Bose–Bose mixture on the honeycomb lattice at filling 1 + 1

Each site of the infinite honeycomb lattice holds any number of bosons a and b, with n = n_a + n_b. A site has 3 neighbours.
H = −Σ_⟨ij⟩ K_ij + Σ u_i, with K_ij = a_i†a_j + b_i†b_j + h.c. and u = 8n_a(n_a − 1) + 8n_b(n_b − 1) − 8n_a n_b.
Bound e, the lowest energy per site at mean density ⟨n_a⟩ = 1 and ⟨n_b⟩ = 1.

Bounds and percentage ranges are rounded outwards (lower ends down, upper ends up). Gaps and other percentages come from the printed numbers.

Anderson's bound writes H as a sum of overlapping cluster Hamiltonians h, each at least its lowest level. Single bonds need no chemical potential here. Each h conserves N = Σ n, so small N can be diagonalized (levels at or near the minimum are rounded down, to certified floors). For the tail of large N, h is bounded by a sum of one-site floors, since ±K_ij ≤ n_i + n_j, and minimizing over the composition gives u ≥ 2n² − 8n. Of the coefficients of n_a and n_b, the lower is used for n.
A bond has h = −K₁₂ + (1/3)(u₁ + u₂). On |ab, ab⟩, |a², b²⟩, |ab², a⟩, |a²b, b⟩, |a²b², 0⟩ (symmetrized) it is [−16/3, 0, −2, −2, 0; 0, 32/3, −√2, −√2, 0; −2, −√2, 0, 0, −√2; −2, −√2, 0, 0, −√2; 0, 0, −√2, −√2, 0]. For N = 0…8 the lowest levels, with their (N_a, N_b), are 0, −1 (1, 0), −3.737 (1, 1), −4.433 (2, 1), −6.6965 (2, 2), −5.658 (3, 2), −6.08 (3, 3), −4.139 (4, 3), −3.585 (4, 4). For whole n the floor is (2/3)n² − (11/3)n ≥ 2n − 12 on each end, so h ≥ 2N − 24, which is at least −6 from N = 9 on. So e ≥ 3/2 × (−6.6965) ≥ −10.045.

For the star of bonds around a site, let h be 0.75u + 0.93n at the centre, plus the mean of 0.25u + 1.19n_a + 1.2n_b − 1.5K over its 3 neighbours. For N = 0…11 the lowest levels, with their (N_a, N_b), are 0, −0.243 (1, 0), −4.416 (1, 1), −4.345 (2, 1), −4.65 (2, 2), −4.574 (3, 2), −4.81 (3, 3), −4.662 (4, 3), −4.8388 (4, 4), −4.282 (5, 4), −4 (5, 5), −3.332 (6, 5), and none is below −2.900 from there to N = 18. For whole n the floor is 1.5n² − 6.57n ≥ n − 9.21 on the centre and (1/6)n² − 0.77n ≥ n − 281/60 on each of 3 tips, so h ≥ N − 23.26, which is at least −4.26 from N = 19 on. The stars add up to H with u replaced by u + 2.12n_a + 2.13n_b, so e ≥ −4.25 − 4.8388 ≥ −9.089.

Trial states bound e from above. The best Gutzwiller product of one-site states that was found has probabilities P(0), P(1), … ≈ 0.005, 0.060, 0.869, 0.063, 0.003, <0.001, … with |⟨a⟩| = 0.43 and |⟨b⟩| = 0.43. From its unrounded amplitudes, on-site energy −6.922 and hopping −1.13 give e ≤ −8.052. Products of clusters of 2 sites, holding 1/3 of the bonds, give −8.250. A pair gas starts from n = 2 everywhere, with energy −8. Exciting a bond to the normalized first-order correction to its two sites costs Δ = 16, with matrix element τ = 2√2. Let ψ be the square root of a distribution that excites disjoint bonds with weight y² each, y = 0.16. As ψ ≥ 0 and no off-diagonal element of H is positive, other hops can be dropped, and a bond that is excited with probability w adds at most w(Δ − 2τ/y). The monomer–dimer recursion gives w ≥ 0.02274. With 3/2 bonds per site that adds at most −0.660, so e ≤ −8.660.

In the table, a cluster's bonds first have equal weights within a class, each with its share of its ends. Then each u, n_a, n_b and bond gets its own weight. The chemical potential is optimized for every entry. Sectors up to the listed N are certified one by one, on symmetric states, which hold the lowest level by Perron–Frobenius. Gaps from the reweighted bounds to −8.660 are relative to T = 1.21, the size of the retained hopping energy in the pair gas.
clusters | sites | N ≤ | states in the largest sector | e ≥ (equal) | e ≥ (reweighted) | gap | seconds
bonds | 2 | 18 | 50 | −10.045 | −10.045 | 114% | 0.6
pairs of adjacent bonds | 3 | 14 | 656 | −9.505 | −9.392 | 60% | 3
stars | 4 | 18 | 8522 | −9.209 | −9.089 | 35% | 17

Once averaged over the lattice's symmetries, a state has the same ⟨n⟩, ⟨u⟩ and ⟨K⟩ throughout each class, and reweighting exploits that. The optimum of the equally weighted stars has these uncertified averages:
part | averages | its best share of the class's u or K
α: 1 site of degree 3 | ⟨n⟩ = 2.00, ⟨u⟩ = −6.26 | 0.75
β: 3 sites of degree 1 | ⟨n⟩ = 2.00, ⟨u⟩ = −7.08 | 0.25
3 bonds α–β | ⟨K⟩ = 1.69 | 1.00
After reweighting, ⟨u⟩ = −6.59 on sites and ⟨K⟩ = 1.67 on bonds. Leaving the weights of n or of u unoptimized gives −9.090 or −9.209. With all weights free, also making equivalent sites agree on every P(n) up to n = 5 adds nothing visible. At the reweighted optimum (−9.089) the 4-site cluster has N = 8. Thus −9.089 ≤ e ≤ −8.660, and the Gutzwiller bound is too high by 50% to 86% of T.

With the hopping scaled by s, using reweighted pairs of adjacent bonds:
s | e ≥ | Gutzwiller e ≤
1/4 | −8.076 | −7.999
1/2 | −8.321 | −7.999
3/4 | −8.758 | −7.999
5/4 | −10.208 | −8.567
3/2 | −11.171 | −9.364
2 | −13.401 | −11.364
As e is concave in s, the true hopping energy at s = 1 is at least (−13.401 + 8.66)/1 = −4.741 and at most (−8.66 + 8.076)/0.75 < −0.778.